Which orbitals give the best lower bound from a few operators: the π electrons of trans-dichloroethylene with its C2–C3 bond stretched to 2.65 Å

trans-dichloroethylene (C₂H₂Cl₂, SMILES Cl/C=C/Cl, with its heavy atoms numbered from the left), with its C2–C3 bond stretched from 1.32 to 2.65 Å. We keep 6 electrons in 4 delocalized RHF/6-31G orbitals, named by their main parts, and freeze the other 42. Filled in the mean field: 1 = p(Cl1) + p(C2) + p(C3) + p(Cl4), 2 = p(Cl1) − p(Cl4), 3 = p(Cl1) − p(C2) − p(C3) + p(Cl4). Empty: 4 = p(C2) − p(C3).

Let a_p and b_p remove an up and a down electron from orbital p, and E_pq = a_p†a_q + b_p†b_q. Then H = Σ h_pq E_pq + ½ Σ (pq|rs) (E_pq E_rs − δ_qr E_ps) is defined by these rounded integrals, with h_pq = h_qp and (pq|rs) = (qp|rs) = (rs|pq). Any others are set to zero. That can drop small repulsion integrals, apart from their mean field, which we add to h. With that and the rounding, this H is only a model of the active space. Energies are in millihartree.
h11 = −1647, h22 = −1643, h33 = −1416, h44 = −1417, h13 = 6, h24 = −19
(11|11) = 288, (11|22) = 292, (11|33) = 237, (11|44) = 241, (22|22) = 297, (22|33) = 230, (22|44) = 232, (33|33) = 316, (33|44) = 342, (44|44) = 379
(12|12) = 185, (13|13) = 40, (14|14) = 34, (23|23) = 33, (24|24) = 29, (34|34) = 161
(11|13) = 26, (11|24) = −21, (22|13) = 32, (22|24) = −26, (33|13) = −44, (33|24) = 38, (44|13) = −57, (44|24) = 50
(12|14) = −28, (12|23) = 51, (12|34) = −96, (13|24) = −34, (14|23) = −31, (14|34) = −41, (23|34) = 17

E₀ is the lowest energy of this finite-basis H for 6 electrons with total spin 0. ⟨H⟩ is linear in the moments γ_pq = ⟨E_pq⟩ and Γ(pq|rs) = ⟨E_pq E_rs⟩ − δ_qr γ_ps, the spin-free one- and two-electron reduced density matrices (RDMs). As H is real, we can take the state to be real, with γ_pq = γ_qp and Γ(pq|rs) = Γ(rs|pq) = Γ(qp|sr). Minimizing ⟨H⟩ over all values of the moments that meet a chosen set of necessary conditions is a semidefinite program, and gives a lower bound (the variational 2-RDM method, or bootstrap).

Our operators are the excitations E_pq, the triplet excitations M_pq = √6 b_p†a_q, the singlet pairs S_pq = b_q a_p + b_p a_q, the triplet pairs T_pq = √6 a_q a_p, the hole pairs S† and T†, and c_p = √2 a_p and c†. The square roots only clear fractions. Averaging a state over all directions of its spin leaves γ and Γ unchanged, so we always do so, for trial states too. Then γ and Γ determine the averages of our operators' products. Normal ordering gives
⟨E_pq†E_rs⟩ = δ_pr γ_qs + Γ(qp|rs)
⟨M_pq†M_rs⟩ = 3δ_pr γ_qs − Γ(qp|rs) − 2Γ(qs|rp)
⟨S_pq†S_rs⟩ = Γ(pr|qs) + Γ(ps|qr)
For holes, add 2δ_pq w_rs + 2δ_rs w_pq − δ_ps w_rq − δ_rq w_ps to each Γ(pq|rs), where w = δ − γ.

The N-representability conditions that we impose are:
- Sum rules, two for the number of electrons and one for the total spin: Σ γ_pp = 6, Σ_r Γ(pq|rr) = 5γ_pq and Σ_r Γ(pr|rq) = −γ_pq.
- Box bounds: 0 ≤ γ_pp ≤ 2, 0 ≤ Γ(pp|qq) ≤ 4, and any other γ is within ±1 and Γ within ±2.
- ⟨A†A⟩ ≥ 0 for each single operator A above.
- The square O†O has ⟨O†O⟩ ≥ 0 for every real combination O of the operators in a chosen basis, so that their moment matrix ⟨A†B⟩ is positive semidefinite. It has a block for each type of operator, and the constant 1 counts as type E. Complete blocks give the P (S, T), Q (S†, T†) and G (E, M) conditions. With only two holes, Q alone would already be exact.

This H is small enough to diagonalize, so we do that first. To make a trial state, we take the main kets of the exact lowest state, and optimize and round their amplitudes. This trial state, which we don't normalize, gives an upper bound. In its kets, pq creates the singlet pair a_p†b_q† + a_q†b_p†, and pp creates a_p†b_p†.
ψ = 100|11 22 33⟩ − 72|11 22 44⟩ − 13|13 22 44⟩ − 6|11 24 33⟩ − 3|22 33 44⟩
Its energy is U ≈ −6119.277, and its correlation energy, counted from its first ket, is 128. The orbitals hold 1.98, 2.00, 1.31 and 0.71 electrons. By the gap we mean U minus the lower bound, and by a gain or loss a rise or fall of the lower bound. We also solve with complete blocks beforehand, and use that bound and E₀ to judge our progress and decide when to stop.

We start with an empty basis. The bound is then −10515.

A complete block is the same condition in any orbitals, but a few operators are not, and nor are the box bounds. We add up to 16 operators in these orbitals, and then start again in atom-centred orbitals and localized orbitals that span the same space. To set that budget, we made a first run in each set of orbitals, not shown here. Each could go past 14 operators while its gap was still large, but had to stop once it had 26 or more. They added 16, 25 and 20 respectively. We took the smallest number, but at least 14. At each step we look for single operators or small groups that would rule out the current minimizer, and shortlist them, mainly by cheap estimates that use ψ. We try each candidate by solving again, and keep the one that raises the bound most per operator. Those that we show or work through are picked afterwards: the winner, and a sample that favours large gains and violations. Choices are made before rounding, and ties or very near ties are broken arbitrarily. Gains, losses and computed bounds follow from the rounded gaps, so a very small gain or loss shows as zero. Moments, matrix entries, weights and other diagnostics are each rounded from unrounded values, so they can disagree in the last digits, or show as zero when small. Numbers are computed in floating point unless they are called proved. Proved bounds are rounded outwards, and the windows between them come from the printed numbers, as do percentages. By the minimizer we mean the optimal moments, taken near their analytic centre if they aren't unique.

The dual solution is a certificate: it writes ⟨H⟩ as the bound plus nonnegative terms, such as weighted squares. A term's slack is its value in ψ, so the slacks add up to the gap and show where the bound, or ψ, falls short. In a tight certificate, an operator's square can therefore have a large weight only if the operator nearly annihilates ψ. A certificate's split into squares isn't unique, so squares that we quote in different places can come from different splits.

Step 1. The gap is 4396. We try 22 candidates, and show 11.
Terms with most slack, taking at most one from each block: 192(2 − Γ(12|43)) has 384; 192(2 − Γ(12|34)) has 382; 185(2 + Γ(12|12)) has 370.
(a) The minimizer has Γ(11|13) = −2 (0.12 in ψ; coefficient 52 in ⟨H⟩, counting every term with this moment) and Γ(22|24) = 2 (−0.08 in ψ; coefficient −52 in ⟨H⟩). For A = S11†, B = S13†, C = S22† and D = S24†,
⟨A†A⟩ = 4 − 4γ11 + 2Γ(11|11) = 0
⟨A†B⟩ = −2γ13 + 2Γ(11|13) = −4, ⟨B†B⟩ = 2 − γ11 − γ33 + Γ(11|33) + Γ(13|31) = 0
⟨A†C⟩ = 2Γ(12|12) = −4, ⟨B†C⟩ = 2Γ(12|32) = −4, ⟨C†C⟩ = 4 − 4γ22 + 2Γ(22|22) = 0
⟨A†D⟩ = 2Γ(12|14) = 4, ⟨B†D⟩ = Γ(12|34) + Γ(14|32) = 4, ⟨C†D⟩ = −2γ24 + 2Γ(22|24) = 4, ⟨D†D⟩ = 2 − γ22 − γ44 + Γ(22|44) + Γ(24|42) = 0
So O = A + B + C − D has ⟨O†O⟩ = −48, against less than 0.1 in ψ.
Adding S11†, S13†, S22† and S24† would constrain Γ(12|34), Γ(12|12), Γ(12|32), Γ(11|13) and 3 more, whose box-bound terms have slack 382 + 370 + 204 + 135 + 355 = 1446. They gain 1465.
(b) The minimizer has Γ(13|42) = 2 (0.00 in ψ; coefficient −68 in ⟨H⟩), Γ(12|43) = 2 (0.00 in ψ; coefficient −192 in ⟨H⟩), γ22 = 2, γ44 = 0, Γ(11|22) = 4, Γ(12|21) = −2, Γ(33|44) = 0 and Γ(34|43) = 0. For O = M12 + M34,
⟨O†O⟩ = [3γ22 − 2Γ(11|22) − Γ(12|21)] + [3γ44 − 2Γ(33|44) − Γ(34|43)] − 2[Γ(12|43) + 2Γ(13|42)] = 0.00 + 0.00 − 12.00 = −12.00, against 2.1 in ψ.
Adding M12 and M34 would constrain Γ(12|43) and Γ(13|42), whose box-bound terms have slack 384 + 136 = 520. They gain 204.
Gains from other candidates: E12, E14, E21 and E23 → 1358; E12, E21 and E23 → 942; M12, M21, M23 and M34 → 1355; M12, M23 and M34 → 476; M14, M21 and M34 → 660; M21 and M43 → 189; S13, S24, S33 and S44 → 1085; S13† and S24† → 248; S14† and S23† → 272.
We keep S11†, S13†, S22† and S24†. The new certificate has S13† in the square of S13† − 0.65 S24† + 0.58 S11† + 0.43 S22†, with weight 60, and its cross terms with S13† supply all of the coefficient 102 of Γ(12|32) in ⟨H⟩.

Step 2. The gap is 2931. We try 22 candidates, and show 9.
Terms with most slack: 192(2 − Γ(12|43)) has 384; 150(2 + Γ(12|23)) has 281.
(a) The minimizer has Γ(12|43) = 2 (0.00 in ψ; coefficient −192 in ⟨H⟩), Γ(13|42) = 2 (0.00 in ψ; coefficient −68 in ⟨H⟩), Γ(11|44) = 0 (1.38 in ψ), Γ(14|41) = 0, Γ(22|33) = 4 and Γ(23|32) = −2. For O = S14 − 0.8 S23,
⟨O†O⟩ = [Γ(11|44) + Γ(14|41)] + 0.64[Γ(22|33) + Γ(23|32)] − 1.6[Γ(12|43) + Γ(13|42)] = 0.00 + 1.28 − 6.40 = −5.12, against 1.5 in ψ.
Adding S14 and S23 would constrain Γ(12|43) and Γ(13|42), whose box-bound terms have slack 384 + 136 = 520. They gain 239.
(b) The minimizer has Γ(13|13) = −2 (0.03 in ψ; coefficient 40 in ⟨H⟩), Γ(14|14) = −2 (−0.04 in ψ; coefficient 34 in ⟨H⟩), Γ(34|34) = −2 (−0.92 in ψ; coefficient 161 in ⟨H⟩), γ11 = 2, γ33 = 2, γ44 = 0, Γ(11|11) = 2, Γ(33|33) = 2 and Γ(44|44) = 0. For O = S11† + S33† + 0.7 S44†,
⟨O†O⟩ = [4 − 4γ11 + 2Γ(11|11)] + [4 − 4γ33 + 2Γ(33|33)] + 0.49[4 − 4γ44 + 2Γ(44|44)] + 4Γ(13|13) + 2.8Γ(14|14) + 2.8Γ(34|34) = 0.00 + 0.00 + 1.96 − 8.00 − 5.60 − 5.60 = −17.24, against less than 0.1 in ψ.
Adding S33† and S44† would constrain Γ(34|34), Γ(14|34), Γ(13|13), Γ(14|14) and 4 more, whose box-bound terms have slack 173 + 150 + 81 + 67 + 243 = 714. They gain 762, and separately they gain 214 and 332.
Gains from other candidates: E12 and E34 → 384; M12, M14 and M34 → 825; M12 and M32 → 312; M13, M22 and M24 → 914; M13 and M44 → 102; S33† → 214; S44† → 332.
We keep S33† and S44†. To see why S33† and S44† go together, note that S33†|11 22 44⟩ = S44†|11 22 33⟩. These kets have amplitudes −72 and 100 in ψ, so they cancel in S33† + 0.72 S44†. Its square averages to 0 in ψ, against 1.3 for S33† alone. The new certificate has S44† in the square of S33† + 0.73 S44† − 0.51 S13† + 0.22 S24† + …, with weight 55, and its cross terms with S44† supply all of the coefficient 161 of Γ(34|34) in ⟨H⟩.

In tables, O combines the new operators, and perhaps some already in the basis, so that its square has a negative average at the minimizer.

Step 3. The gap is 2169. We try 22 candidates, and show 9.
Terms with most slack: 192(2 − Γ(12|43)) has 384; 129(2 − Γ(13|44)) has 226; 89(2 − Γ(14|43)) has 190.
The off-diagonal moments that lower the minimizer's energy most, relative to ψ, are Γ(12|43) = 2 (0.00 in ψ; coefficient −192 in ⟨H⟩), Γ(12|34) = 2 (0.01 in ψ; coefficient −192 in ⟨H⟩) and Γ(13|44) = 2 (0.25 in ψ; coefficient −114 in ⟨H⟩).
add | O | ⟨O†O⟩ | in ψ | gain
M12, M14, M34 | M12 + M14 + 0.9 M34 | −32 | 1.1 | 1004
M13, M22, M24 | M13 − 0.7 M22 + 0.7 M24 | −17 | <0.1 | 1005
M13, M22, M44 | M13 − 0.7 M22 + 0.7 M44 | −17 | <0.1 | 552
M13, M24 | M13 + M24 | −12 | <0.1 | 464
M21, M23, M43 | M21 − M23 + 0.8 M43 | −29 | 2.1 | 994
M21, M43 | M21 + 0.7 M43 | −6.5 | 1.9 | 193
S12, S14, S23 | S14 − 0.9 S12 − 0.9 S23 | −18 | 3.7 | 871
S14, S23, S34 | S34 − 0.9 S14 + 0.9 S23 | −19 | 1.3 | 1060
S12†, S14†, S23† | S12† − S14† + S23† | −24 | 0 | 1290
We keep S12†, S14† and S23†. Since S12† puts an electron into the nearly full p(Cl1) − p(Cl4), it nearly annihilates ψ, and its square averages to about 0 there. The new certificate has S12† in the square of S12† + 0.28 S23† − 0.15 S14†, with weight 305.

Steps 4 to 8, showing only what we keep:
step | gap | add | O | ⟨O†O⟩ | in ψ | gain
4 | 879 | S34† | S12† − S34† | −8.0 | 0 | 294
5 | 585 | T13†, T24† | T13† − T24† | −8.0 | 0 | 260
6 | 325 | T14†, T23† | T14† − T23† | −8.0 | 0 | 248
7 | 76.8 | T12† | T12† − T14† | −8.0 | 0 | 64.8
8 | 12.01 | T34† | T12† − T34† | −8.0 | 0 | 11.99

With 16 operators added, the bound is −6119.292 and the gap is 0.015.

The sum-of-squares certificate for the conditions that we chose, rounded to rational numbers and verified in exact arithmetic, proves E₀ ≥ −6119.293. These are some of its main squares:
weight | operator | slack
278 | S13† − 0.23 S24† + 0.18 S11† + 0.09 S22† + … | 0.001
236 | S22† + 0.18 S11† − 0.14 S24† + 0.04 S44† + … | 0.009
216 | S11† + 0.05 S44† + 0.03 S33† + … | 0.002
Since S24† puts an electron into the nearly full p(Cl1) − p(Cl4), it nearly annihilates ψ, and its square averages to only 0.0092 there.
Note that S11†|22 33 44⟩ = S44†|11 22 33⟩. These kets have amplitudes −3 and 100 in ψ, so they cancel in S11† + 0.03 S44†. Its square averages to 0 in ψ, against 0.0023 for S11† alone.

With the trial state, we have proved −6119.293 ≤ E₀ ≤ −6119.277, a window of 0.016, or 0.013% of ψ's correlation energy. Our earlier diagonalization gave E₀ ≈ −6119.292, so the lower bound is off by 0.001 and the upper by 0.015.

Now take atom-centred orbitals. In terms of the first set of orbitals χ, they are:
1 = p(Cl1) ≈ 0.65χ1 + 0.67χ2 + 0.28χ3 − 0.23χ4
2 = p(C2) ≈ 0.28χ1 + 0.23χ2 − 0.65χ3 + 0.67χ4
3 = p(C3) ≈ 0.28χ1 − 0.23χ2 − 0.65χ3 − 0.67χ4
4 = p(Cl4) ≈ 0.65χ1 − 0.67χ2 + 0.28χ3 + 0.23χ4
The integrals are rounded afresh, so E₀ may change a little:
h11 = −1609, h22 = −1456, h33 = −1456, h44 = −1609, h12 = −89, h13 = 1, h14 = −1, h23 = −3, h24 = 1, h34 = −89
(11|11) = 540, (11|22) = 267, (11|33) = 136, (11|44) = 98, (22|22) = 576, (22|33) = 197, (22|44) = 136, (33|33) = 576, (33|44) = 267, (44|44) = 540
(12|12) = 2, (23|23) = 2, (34|34) = 2
(11|23) = −2, (22|23) = −12, (22|24) = 4, (33|13) = 4, (33|23) = −12, (44|23) = −2

As before, we first diagonalize H, solve with complete blocks, and make a trial state:
ψ = 100|11 23 44⟩ − 26|11 24 33⟩ − 26|13 22 44⟩ + 13|11 22 44⟩ + 13|11 33 44⟩ + 6|14 22 33⟩ + 5|11 22 34⟩ + 5|12 33 44⟩
Its energy is U ≈ −6121.320, and its correlation energy, counted from the determinant of its most occupied natural orbitals, is 133. The orbitals hold 1.94, 1.06, 1.06 and 1.94 electrons.

With the same starting basis, the bound is −6561.

Step 1. The gap is 440. We try 23 candidates, and show 12.
(a) The minimizer has Γ(12|12) = −2 (0.00 in ψ; coefficient 2 in ⟨H⟩), γ11 = 2, γ22 = 1, Γ(11|22) = 2 and Γ(12|21) = −1. For O = M12 − 0.8 M21,
⟨O†O⟩ = [3γ22 − 2Γ(11|22) − Γ(12|21)] + 0.64[3γ11 − 2Γ(11|22) − Γ(12|21)] + 4.8Γ(12|12) = 0.00 + 1.92 − 9.60 = −7.68, against 2.0 in ψ.
Adding M12 and M21 would constrain Γ(12|12), whose box-bound term has slack 4. They gain 4. The new minimizer satisfies this square mainly by moving Γ(12|12) from −2 to 0.00.
(b) The minimizer has Γ(22|24) = −2 (−0.05 in ψ; coefficient 8 in ⟨H⟩), Γ(22|22) = 0, Γ(22|44) = 2 and Γ(24|42) = −1. For O = S22 + 0.9 S24,
⟨O†O⟩ = 2Γ(22|22) + 0.81[Γ(22|44) + Γ(24|42)] + 3.6Γ(22|24) = 0.00 + 0.81 − 7.20 = −6.39, against 1.0 in ψ.
Adding S22 and S24 would constrain Γ(22|24), whose box-bound term has slack 16. They gain 16.
(c) The minimizer has γ34 = 1 (0.24 in ψ; coefficient −178 in ⟨H⟩), γ33 = 1 and Γ(34|43) = −1. For O = E43 − 0.6,
⟨O†O⟩ = [γ33 + Γ(34|43)] + 0.36 − 1.2γ34 = 0.00 + 0.36 − 1.20 = −0.84, against 0.13 in ψ.
Adding the constant and E43 would constrain γ34, whose box-bound term has slack 135. They gain 143.
Gains from other candidates: the constant and E12 → 143; E22 and E42 → 16; E31, E32 and E33 → 19; E42 and E43 → 20; M22 and M42 → 16; M23 and M32 → 4; S22, S23 and S33 → 68; c1† and c2† → 155; c3† and c4† → 155.
We keep c1† and c2†. Note that c1†|13 22 44⟩ = c2†|11 23 44⟩. These kets have amplitudes −26 and 100 in ψ, so they cancel in c1† + 0.26 c2†. Its square averages to 0.00042 in ψ, against 0.063 for c1† alone. The new certificate has c2† in the square of c1† + 0.26 c2†, with weight 345, and its cross terms with c2† supply all of the coefficient −178 of γ12 in ⟨H⟩.

Step 2. The gap is 284.6. We try 22 candidates, and show 9.
Terms with most slack: 178(1 − γ34) has 135; 20(2 + Γ(12|31)) has 35.
(a) The minimizer has Γ(22|24) = −2 (−0.05 in ψ; coefficient 8 in ⟨H⟩), γ22 = 1.06, Γ(22|22) = 0.12, Γ(22|44) = 2.12 and Γ(24|42) = −1.06. For O = M42 − 0.8 M22,
⟨O†O⟩ = [3γ22 − 2Γ(22|44) − Γ(24|42)] + 0.64[3γ22 − 3Γ(22|22)] + 4.8Γ(22|24) = 0.00 + 1.80 − 9.60 = −7.80, against 1.6 in ψ.
Adding M22 and M42 would constrain Γ(22|24), whose box-bound term has slack 16. They gain 15.9.
(b) The minimizer has Γ(13|33) = −2 (−0.05 in ψ; coefficient 8 in ⟨H⟩), Γ(11|33) = 1.94, Γ(13|31) = −0.88 and Γ(33|33) = 0. For O = S33 + 0.9 S13,
⟨O†O⟩ = 2Γ(33|33) + 0.81[Γ(11|33) + Γ(13|31)] + 3.6Γ(13|33) = 0.00 + 0.86 − 7.20 = −6.34, against 1.0 in ψ.
Adding S13 and S33 would constrain Γ(13|33), whose box-bound term has slack 16. They gain 15.8.
(c) The minimizer has γ34 = 1 (0.24 in ψ; coefficient −178 in ⟨H⟩), γ33 = 1 and Γ(34|43) = −1. For O = E43 − 0.6,
⟨O†O⟩ = [γ33 + Γ(34|43)] + 0.36 − 1.2γ34 = 0.00 + 0.36 − 1.20 = −0.84, against 0.13 in ψ.
Adding the constant and E43 would constrain γ34, whose box-bound term has slack 135. They gain 144.8.
Gains from other candidates: E13 and E33 → 13.1; E42 and E43 → 20.0; M13 and M33 → 15.8; M23 and M32 → 4.0; S11† and S22† → 4.0; c4† → 4.0.
We keep the constant and E43. Note that E43|11 24 33⟩ = −|11 23 44⟩. These kets have amplitudes −26 and 100 in ψ, so they cancel in E43 − 0.26. Its square averages to 0.0069 in ψ, against 0.066 for E43 alone. The new certificate has E43 in the square of E43 − 0.37, with weight 239, and its cross terms with E43 supply all of the coefficient −178 of γ34 in ⟨H⟩.

Steps 3 to 11, showing only what we keep:
step | gap | add | O | ⟨O†O⟩ | in ψ | gain
3 | 139.8 | E42 | E42 + E43 | −1.8 | 0.16 | 19.4
4 | 120.4 | E22 | E42 + 0.7 E22 | −2.0 | 0.65 | 13.3
5 | 107.1 | S22, S23, S33 | S33 + 0.9 S22 − 0.6 S23 | −11 | 0.6 | 35.0
6 | 72.1 | S13 | S33 + 0.9 S13 | −6.2 | 1.0 | 14.2
7 | 57.9 | S23†, S33† | S33† + 0.6 S23† | −1.0 | 0.38 | 14.0
8 | 43.9 | S22† | S22† − S33† | −0.89 | 0 | 8.0
9 | 35.9 | E34 | E43 + 0.8 E34 | −2.4 | 0.67 | 4.3
10 | 31.6 | E44 | E42 − 0.5 E44 + 1.2 | −0.11 | 0.16 | 5.3
11 | 26.28 | S11† | S11† + S22† | −8.0 | 0.03 | 4.00

With 16 operators added, the bound is −6143.60 and the gap is 22.28.

The sum-of-squares certificate for the conditions that we chose, rounded to rational numbers and verified in exact arithmetic, proves E₀ ≥ −6143.61. These are some of its main squares:
weight | operator | slack
296 | c1† + 0.3 c2† | 0.6
152 | E44 + 0.29 E34 − 0.29 E43 − 1.84 + … | 0.7
16 | S33 + 0.82 S22 − 0.51 S23 + 0.13 S13 | 8.5

With the trial state, we have proved −6143.61 ≤ E₀ ≤ −6121.32, a window of 22.29, or 17% of ψ's correlation energy. Our earlier diagonalization gave E₀ ≈ −6121.44, so the lower bound is off by 22.17 and the upper by 0.12.

Now take localized orbitals. In terms of the first set of orbitals χ, they are:
1 = p(Cl1) ≈ 0.65χ1 + 0.71χ2 + 0.28χ3
2 = p(Cl4) ≈ 0.65χ1 − 0.71χ2 + 0.28χ3
3 = π(C2–C3) ≈ 0.40χ1 − 0.92χ3
4 = π*(C2–C3) ≈ χ4
The integrals are rounded afresh, so E₀ may change a little:
h11 = −1626, h22 = −1626, h33 = −1457, h44 = −1417, h12 = 19, h13 = −62, h14 = −13, h23 = −62, h24 = 13
(11|11) = 505, (11|22) = 108, (11|33) = 208, (11|44) = 224, (22|22) = 505, (22|33) = 208, (22|44) = 224, (33|33) = 363, (33|44) = 367, (44|44) = 379
(13|13) = 10, (14|14) = 27, (23|23) = 10, (24|24) = 27, (34|34) = 171
(11|12) = 5, (11|13) = 15, (11|14) = −70, (11|23) = −14, (11|24) = −25, (11|34) = 59, (22|12) = 5, (22|13) = −14, (22|14) = 25, (22|23) = 15, (22|24) = 70, (22|34) = −59, (33|12) = −9, (33|13) = 2, (33|14) = 38, (33|23) = 2, (33|24) = −38, (44|12) = −8, (44|14) = 35, (44|24) = −35
(12|14) = −4, (12|24) = 4, (13|14) = −2, (13|23) = −9, (13|24) = −3, (13|34) = 40, (14|23) = 3, (14|24) = −3, (14|34) = −13, (23|24) = 2, (23|34) = −40, (24|34) = −13

As before, we first diagonalize H, solve with complete blocks, and make a trial state:
ψ = 50|11 22 33⟩ − 36|11 22 44⟩ − 6|11 23 44⟩ − 6|13 22 44⟩ + 2|11 24 33⟩ − 2|14 22 33⟩ − |11 33 44⟩ − |22 33 44⟩
Its energy is U ≈ −6119.799, and its correlation energy, counted from its first ket, is 131. The orbitals hold 1.98, 1.98, 1.31 and 0.73 electrons.

With the same starting basis, the bound is −9686.

Step 1. The gap is 3566. We try 22 candidates, and show 10.
(a) The minimizer has Γ(11|14) = 2 (−0.05 in ψ; coefficient −140 in ⟨H⟩), γ14 = −0.67 (−0.05 in ψ; coefficient −26 in ⟨H⟩), γ11 = 2, γ44 = 0, Γ(11|11) = 2, Γ(11|44) = 0 and Γ(14|41) = 0. For O = M11 + M14,
⟨O†O⟩ = [3γ11 − 3Γ(11|11)] + [3γ44 − 2Γ(11|44) − Γ(14|41)] + 2[3γ14 − 3Γ(11|14)] = 0.00 + 0.00 − 16.02 = −16.02, against 0.1 in ψ.
Adding M11 and M14 would constrain Γ(11|14), whose box-bound term has slack 431. They gain 556.
(b) The minimizer has Γ(22|24) = −2 (0.05 in ψ; coefficient 140 in ⟨H⟩), γ24 = 0.67 (0.05 in ψ; coefficient 26 in ⟨H⟩), γ22 = 2, Γ(22|22) = 2, Γ(22|44) = 0 and Γ(24|42) = 0. For O = S22† + S24†,
⟨O†O⟩ = [4 − 4γ22 + 2Γ(22|22)] + [2 − γ22 − γ44 + Γ(22|44) + Γ(24|42)] + 2[2Γ(22|24) − 2γ24] = 0.00 + 0.00 − 10.68 = −10.68, against less than 0.1 in ψ.
Adding S22† and S24† would constrain Γ(22|24), whose box-bound term has slack 431. They gain 556.
Gains from other candidates: M11, M13 and M14 → 641; M11, M13 and M34 → 233; M22 and M24 → 556; S11 and S14 → 279; S14, S24 and S33 → 314; S33 and S44 → 232; S11† and S14† → 556; S14†, S24† and S33† → 377.
We keep M11 and M14.

Step 2. The gap is 3010. We try 22 candidates, and show 8.
Terms with most slack: 210(2 + Γ(22|24)) has 431; 118(2 + Γ(11|34)) has 237; 118(2 − Γ(22|34)) has 237.
Off the diagonal, the energy is lowered most by Γ(22|24) = −2 (0.05 in ψ; coefficient 140 in ⟨H⟩), Γ(11|34) = −2 (0.01 in ψ; coefficient 118 in ⟨H⟩) and Γ(22|34) = 2 (−0.01 in ψ; coefficient −118 in ⟨H⟩).
add | O | ⟨O†O⟩ | in ψ | gain
E34, E43 | E34 + 0.6 E43 | −1.7 | 0.06 | 223
M13 | M11 − M13 | −16 | 0.1 | 85
M21 | M11 − M21 | −12 | <0.1 | 66
M33 | M14 − M33 | −12 | 0.2 | 161
M41 | M14 − 0.6 M41 | −5.0 | 1.3 | 53
S22, S24 | S24 + 0.6 S22 | −3.4 | 2.2 | 279
S24, S33, S44 | S24 − S44 − 0.8 S33 | −16 | 0.8 | 437
S22†, S24† | S22† + S24† | −11 | <0.1 | 556
We keep S22† and S24†.

Step 3. The gap is 2454. We try 26 candidates, and show 11.
(a) The minimizer has Γ(13|44) = 2 (0.22 in ψ; coefficient 0 in ⟨H⟩), γ44 = 0 (0.73 in ψ), Γ(14|43) = 2 (−0.11 in ψ; coefficient −26 in ⟨H⟩), Γ(11|44) = 0, Γ(14|41) = 0, Γ(33|44) = 0 and Γ(34|43) = 0. For O = M14 + M34,
⟨O†O⟩ = [3γ44 − 2Γ(11|44) − Γ(14|41)] + [3γ44 − 2Γ(33|44) − Γ(34|43)] − 2[2Γ(13|44) + Γ(14|43)] = 0.00 + 0.00 − 12.00 = −12.00, against 1.5 in ψ.
Adding M34 would constrain Γ(11|34), Γ(13|44), Γ(14|43) and Γ(13|41), whose box-bound terms have slack 237 + 38 + 18 + 8 = 301. It gains 68.
(b) The minimizer has Γ(11|13) = −2 (0.11 in ψ; coefficient 30 in ⟨H⟩), γ11 = 2, Γ(11|11) = 2, Γ(11|33) = 4 and Γ(13|31) = −2. For O = M11 − M31,
⟨O†O⟩ = [3γ11 − 3Γ(11|11)] + [3γ11 − 2Γ(11|33) − Γ(13|31)] + 6Γ(11|13) = 0.00 + 0.00 − 12.00 = −12.00, against 2.7 in ψ.
Adding M31 would constrain Γ(11|13) and Γ(13|14), whose box-bound terms have slack 55 + 8 = 63. It gains 60.
(c) The minimizer has Γ(23|23) = −2 (0.02 in ψ; coefficient 10 in ⟨H⟩) and Γ(12|42) = −2 (0.00 in ψ; coefficient 8 in ⟨H⟩). For A = S14†, B = S22† and C = S33†,
⟨A†A⟩ = 2 − γ11 − γ44 + Γ(11|44) + Γ(14|41) = 0
⟨A†B⟩ = 2Γ(12|42) = −4, ⟨B†B⟩ = 4 − 4γ22 + 2Γ(22|22) = 0
⟨A†C⟩ = 2Γ(13|43) = −4, ⟨B†C⟩ = 2Γ(23|23) = −4, ⟨C†C⟩ = 4 − 4γ33 + 2Γ(33|33) = 0
So O = A + B + C has ⟨O†O⟩ = −24, against 1.2 in ψ.
Adding S14† and S33† would constrain Γ(13|43), Γ(23|43), Γ(23|23), Γ(14|42) and 2 more, whose box-bound terms have slack 157 + 157 + 20 + 20 + 35 = 389. They gain 413, and separately they gain 73 and 180.
Gains from other candidates: M12 → 66; M21 → 66; M33 → 161; M43 → 55; S13† → 0; S14† → 73; S33† → 180; S44† → 53.
We keep S14† and S33†.

Steps 4 to 12, showing only what we keep:
step | gap | add | O | ⟨O†O⟩ | in ψ | gain
4 | 2041 | S44† | S22† + 0.6 S44† | −3.4 | 0.85 | 282
5 | 1759 | S12† | S12† − 0.8 S33† − 0.6 S44† | −11 | <0.1 | 252
6 | 1507 | S23† | S22† + S23† | −11 | <0.1 | 186
7 | 1321 | M13 | M11 − M13 | −15 | 0.1 | 217
8 | 1104 | S13† | S13† + 0.9 S33† | −7.4 | 0.70 | 268
9 | 836 | S11† | S11† − S24† | −8.0 | <0.01 | 151
10 | 685 | T13†, T14† | T13† + T14† | −7.4 | 0 | 207
11 | 478 | M33 | M14 − M33 | −4.4 | 0.17 | 77
12 | 401 | M23 | M13 − M23 | −3.9 | 0.03 | 130

With 16 operators added, the bound is −6390.4 and the gap is 270.6.

The sum-of-squares certificate for the conditions that we chose, rounded to rational numbers and verified in exact arithmetic, proves E₀ ≥ −6390.5. These are some of its main squares:
weight | operator | slack
245 | S11† − 0.33 S14† + 0.08 S13† + 0.03 S44† + … | 0.01
234 | S22† + 0.27 S24† + 0.06 S23† + 0.03 S44† + … | 0.003
21 | M33 + 0.82 M23 − 0.79 M14 − 0.12 M13 | 2
Note that S11†|22 33 44⟩ = S44†|11 22 33⟩. These kets have amplitudes −1 and 50 in ψ, so they cancel in S11† + 0.02 S44†. Its square averages to 0 in ψ, against 0.0010 for S11† alone.

With the trial state, we have proved −6390.5 ≤ E₀ ≤ −6119.7, a window of 270.8, or 2.1 times ψ's correlation energy. Our earlier diagonalization gave E₀ ≈ −6120.2, so the lower bound is off by 270.3 and the upper by 0.5.

Each set of orbitals has its own trial state, and complete blocks would leave them gaps of 0.015, 0.118 and 0.442. So to compare them, we give how far each gap is above that:
operators added, at most | delocalized orbitals | atom-centred orbitals | localized orbitals
0 | 4396 | 440 | 3566
3 | 4396 | 284.5 | 3010
6 | 2169 | 107.0 | 2041
10 | 585 | 57.8 | 1104
13 | 325 | 35.8 | 685
16 | 0.000 | 22.16 | 270.2